Bazley against Temple for masses 3/2, 1 and 10 and charges −1, −1 and 3

In the 3D continuum (ħ = 1), three particles with masses 3/2, 1 and 10 and charges −1, −1 and 3 have
H = p₁²/3 + p₂²/2 + p₃²/20 + 1/r₁₂ − 3/r₁₃ − 3/r₂₃.
E is the bottom of the spectrum at zero total momentum.

Final and intermediate bounds are rounded outwards (lower ones down, upper ones up), with the masses around a fixed centre rounded up. Gaps come from the printed bounds.

1. Bazley's projection. Since p₃² = (p₁ + p₂)² = p₁²/3 − p₂²/2 + (3/2)((2/3)p₁ + p₂)², the kinetic energy is at least that of masses 10/7 and 1.06 around a fixed centre. Without 1/r₁₂ the ground state is exp(−30r₁₃/7 − 3.18r₂₃), at −45/7 − 4.77 = −7839/700, and the next level is 3.5775 higher. That alone gives E ≥ −11.199. The bare ground state has ⟨r₁₂⟩ = 3/(60/7) + 3/6.36 − (3·(30/7)² + 7·(30/7)·3.18 + 3·3.18²)/(2·(2613/350)³) ≤ 0.6045, so by Cauchy–Schwarz 1/r₁₂ is at least 1/0.6045 times its projector. That lifts this one state and leaves the next level where it is.
E ≥ −7839/700 + min(1/0.6045, 3.5775) ≥ −9.545. It also shows that H's second level is at least −7.622.

2. Unscreened exponents. For ψ = exp(−3.91r₁₃ − 2.73r₂₃),
Hψ/ψ = −149393/15000 − 7/(3000r₁₃) + 0.003/r₂₃ + 1/r₁₂ − 1.06743·cos θ, with θ the angle at 3.
1/r₁₃ has mean and standard deviation 3.91, and 1/r₂₃ has 2.73; cos θ has mean 0 and variance 1/3. These are independent. Particle 2's cloud has the potential 1/r − (2.73 + 1/r)e^(−5.46r), and ⟨1/r₁₂²⟩ = ∫k dk/((1 + k²/61.1524)(1 + k²/29.8116))².
⟨1/r₁₂⟩ = 3.91·2.73·(3.91² + 3·3.91·2.73 + 2.73²)/6.64³ ≈ 1.99678
⟨1/r₁₂²⟩ = 2·10.6743²·22.741/7.8352² − 8·10.6743⁴·ln(3.91/2.73)/7.8352³ ≈ 6.84774, so Var(1/r₁₂) ≈ 2.8606
⟨1/(r₁₂r₁₃)⟩ = 3.91²·2.73·9.37/6.64² ≈ 8.86992, so their covariance is about 1.0625
⟨1/(r₁₂r₂₃)⟩ = 2.73²·3.91·10.55/6.64² ≈ 6.97298, so their covariance is about 1.5218
⟨cos θ/r₁₂⟩ = 10.6743²/6.64³ ≈ 0.38920
H's mean is −149393/15000 − (7/3000)·3.91 + 0.003·2.73 + 1.99678, between −7.964 and −7.963, so E ≤ −7.963. Its variance, about ((7/3000)·3.91)² + (0.003·2.73)² + 1.06743²/3 + 2.8606 − (7/1500)·1.0625 + 0.006·1.5218 − 2.13486·0.38920, is at most 2.414.
Temple's inequality, mean − variance/(second level − mean), gives E ≥ −7.964 − 2.414/(7.963 − 7.622) ≥ −15.044.

3. Screened exponents. For ψ = exp(−3.7r₁₃ − 2.3r₂₃),
Hψ/ψ = −3059/375 − 49/(300r₁₃) − 0.47/r₂₃ + 1/r₁₂ − 0.851·cos θ.
1/r₁₃ has mean and standard deviation 3.7, and 1/r₂₃ has 2.3.
⟨1/r₁₂⟩ = 3.7·2.3·(3.7² + 3·3.7·2.3 + 2.3²)/6³ ≈ 1.75361
⟨1/r₁₂²⟩ = 2·8.51²·18.98/8.4² − 8·8.51⁴·ln(3.7/2.3)/8.4³ ≈ 5.30558, so Var(1/r₁₂) ≈ 2.2304
⟨1/(r₁₂r₁₃)⟩ = 3.7²·2.3·8.3/6² ≈ 7.25950, so their covariance is about 0.77114
⟨1/(r₁₂r₂₃)⟩ = 2.3²·3.7·9.7/6² ≈ 5.27384, so their covariance is about 1.2405
⟨cos θ/r₁₂⟩ = 8.51²/6³ ≈ 0.33528
H's mean is −3059/375 − (49/300)·3.7 − 0.47·2.3 + 1.75361, between −8.090 and −8.089, so E ≤ −8.089. Its variance, about ((49/300)·3.7)² + (0.47·2.3)² + 0.851²/3 + 2.2304 − (49/150)·0.77114 − 0.94·1.2405 − 1.702·0.33528, is at most 2.017.
Temple's inequality gives E ≥ −8.090 − 2.017/(8.089 − 7.622) ≥ −12.410.

4. Retuned exponents, aimed at Temple's bound. For ψ = exp(−3.8r₁₃ − 2.4r₂₃),
Hψ/ψ = −2611/300 − 13/(150r₁₃) − 0.36/r₂₃ + 1/r₁₂ − 0.912·cos θ.
1/r₁₃ has mean and standard deviation 3.8, and 1/r₂₃ has 2.4.
⟨1/r₁₂⟩ = 3.8·2.4·(3.8² + 3·3.8·2.4 + 2.4²)/6.2³ ≈ 1.819959
⟨1/r₁₂²⟩ = 2·9.12²·20.2/8.68² − 8·9.12⁴·ln(3.8/2.4)/8.68³ ≈ 5.710713, so Var(1/r₁₂) ≈ 2.3985
⟨1/(r₁₂r₁₃)⟩ = 3.8²·2.4·8.6/6.2² ≈ 7.753424, so their covariance is about 0.83758
⟨1/(r₁₂r₂₃)⟩ = 2.4²·3.8·10/6.2² ≈ 5.694069, so their covariance is about 1.3262
⟨cos θ/r₁₂⟩ = 9.12²/6.2³ ≈ 0.34899
H's mean is −2611/300 − (13/150)·3.8 − 0.36·2.4 + 1.819959, between −8.077 and −8.076, so E ≤ −8.076. Its variance, about ((13/150)·3.8)² + (0.36·2.4)² + 0.912²/3 + 2.3985 − (13/75)·0.83758 − 0.72·1.3262 − 1.824·0.34899, is at most 1.795.
Temple's inequality gives E ≥ −8.077 − 1.795/(8.076 − 7.622) ≥ −12.031.

Result: −9.545 ≤ E ≤ −8.089. Relative to the trial state's total binding, 8.089, the gaps are 38.4% (no repulsion), 18.0% (Bazley), 86.0% (Temple, unscreened exponents), 53.4% (Temple, screened exponents) and 48.7% (Temple, retuned exponents). A large basis gives −8.127 (uncertified), 1.418 above the lower bound and 0.038 below the upper. By Eckart's inequality, the ground state's weight in exp(−3.7r₁₃ − 2.3r₂₃) is at least (8.089 − 7.622)/(9.545 − 7.622) ≥ 0.24.

Second case. Three particles with masses 3/2, 1 and 10 and charges −1/2, −1 and 3 have
H = p₁²/3 + p₂²/2 + p₃²/20 + 1/(2r₁₂) − 3/(2r₁₃) − 3/r₂₃.

1. Bazley's projection. Since p₃² = (p₁ + p₂)² = −p₁²/3 + p₂²/4 + (3/4)((4/3)p₁ + p₂)², the kinetic energy is at least that of masses 1.58 and 0.976 around a fixed centre. Without 1/(2r₁₂) the ground state is exp(−2.37r₁₃ − 2.928r₂₃), at −1.7775 − 4.392 = −6.1695, and the next level is 1.333125 higher. That alone gives E ≥ −6.1695. The bare ground state has ⟨r₁₂⟩ = 3/4.74 + 3/5.856 − (3·2.37² + 7·2.37·2.928 + 3·2.928²)/(2·5.298³) ≤ 0.8388, so by Cauchy–Schwarz 1/(2r₁₂) is at least (1/2)/0.8388 times its projector.
E ≥ −6.1695 + min((1/2)/0.8388, 1.333125) ≥ −5.5735. It also shows that H's second level is at least −4.8364.

2. Screened exponents. For ψ = exp(−1.6r₁₃ − 2.7r₂₃),
Hψ/ψ = −5989/1200 − 41/(150r₁₃) − 0.03/r₂₃ + 1/(2r₁₂) − 0.432·cos θ, with θ the angle at 3.
1/r₁₃ has mean and standard deviation 1.6, and 1/r₂₃ has 2.7; cos θ has mean 0 and variance 1/3. These are independent. Particle 2's cloud has the potential 1/r − (2.7 + 1/r)e^(−5.4r), and ⟨1/r₁₂²⟩ = ∫k dk/((1 + k²/10.24)(1 + k²/29.16))².
⟨1/r₁₂⟩ = 1.6·2.7·(1.6² + 3·1.6·2.7 + 2.7²)/4.3³ ≈ 1.239378
⟨1/r₁₂²⟩ = 2·4.32²·9.85/4.73² − 8·4.32⁴·ln(2.7/1.6)/4.73³ ≈ 2.655967, so Var(1/r₁₂) ≈ 1.1199
⟨1/(r₁₂r₁₃)⟩ = 1.6²·2.7·7/4.3² ≈ 2.616766, so their covariance is about 0.63376
⟨1/(r₁₂r₂₃)⟩ = 2.7²·1.6·5.9/4.3² ≈ 3.721882, so their covariance is about 0.37556
⟨cos θ/r₁₂⟩ = 4.32²/4.3³ ≈ 0.23473
H's mean is −5989/1200 − (41/150)·1.6 − 0.03·2.7 + (1/2)·1.239378, between −4.8895 and −4.8894, so E ≤ −4.8894. Its variance, about ((41/150)·1.6)² + (0.03·2.7)² + 0.432²/3 + (1/4)·1.1199 − (41/150)·0.63376 − 0.03·0.37556 − 0.432·0.23473, is at most 0.2542.
Temple's inequality, mean − variance/(second level − mean), gives E ≥ −4.8895 − 0.2542/(4.8894 − 4.8364) ≥ −9.6858.

3. Retuned exponents, aimed at Temple's bound. For ψ = exp(−1.68r₁₃ − 2.69r₂₃),
Hψ/ψ = −5.061775 − 0.212/r₁₃ − 0.041/r₂₃ + 1/(2r₁₂) − 0.45192·cos θ.
1/r₁₃ has mean and standard deviation 1.68, and 1/r₂₃ has 2.69.
⟨1/r₁₂⟩ = 1.68·2.69·(1.68² + 3·1.68·2.69 + 2.69²)/4.37³ ≈ 1.278867
⟨1/r₁₂²⟩ = 2·4.5192²·10.0585/4.4137² − 8·4.5192⁴·ln(2.69/1.68)/4.4137³ ≈ 2.821161, so Var(1/r₁₂) ≈ 1.1857
⟨1/(r₁₂r₁₃)⟩ = 1.68²·2.69·7.06/4.37² ≈ 2.806808, so their covariance is about 0.65831
⟨1/(r₁₂r₂₃)⟩ = 2.69²·1.68·6.05/4.37² ≈ 3.851291, so their covariance is about 0.41114
⟨cos θ/r₁₂⟩ = 4.5192²/4.37³ ≈ 0.24473
H's mean is −5.061775 − 0.212·1.68 − 0.041·2.69 + (1/2)·1.278867, between −4.8888 and −4.8887, so E ≤ −4.8887. Its variance, about (0.212·1.68)² + (0.041·2.69)² + 0.45192²/3 + (1/4)·1.1857 − 0.212·0.65831 − 0.041·0.41114 − 0.45192·0.24473, is at most 0.2365.
Temple's inequality gives E ≥ −4.8888 − 0.2365/(4.8887 − 4.8364) ≥ −9.4108.

Result: −5.5735 ≤ E ≤ −4.8894. Relative to the trial state's total binding, 4.8894, the gaps are 26.2% (no repulsion), 14.0% (Bazley), 98.1% (Temple, screened exponents) and 92.5% (Temple, retuned exponents). A large basis gives −4.9008 (uncertified). By Eckart's inequality, the ground state's weight in exp(−1.6r₁₃ − 2.7r₂₃) is at least (4.8894 − 4.8364)/(5.5735 − 4.8364) ≥ 0.07.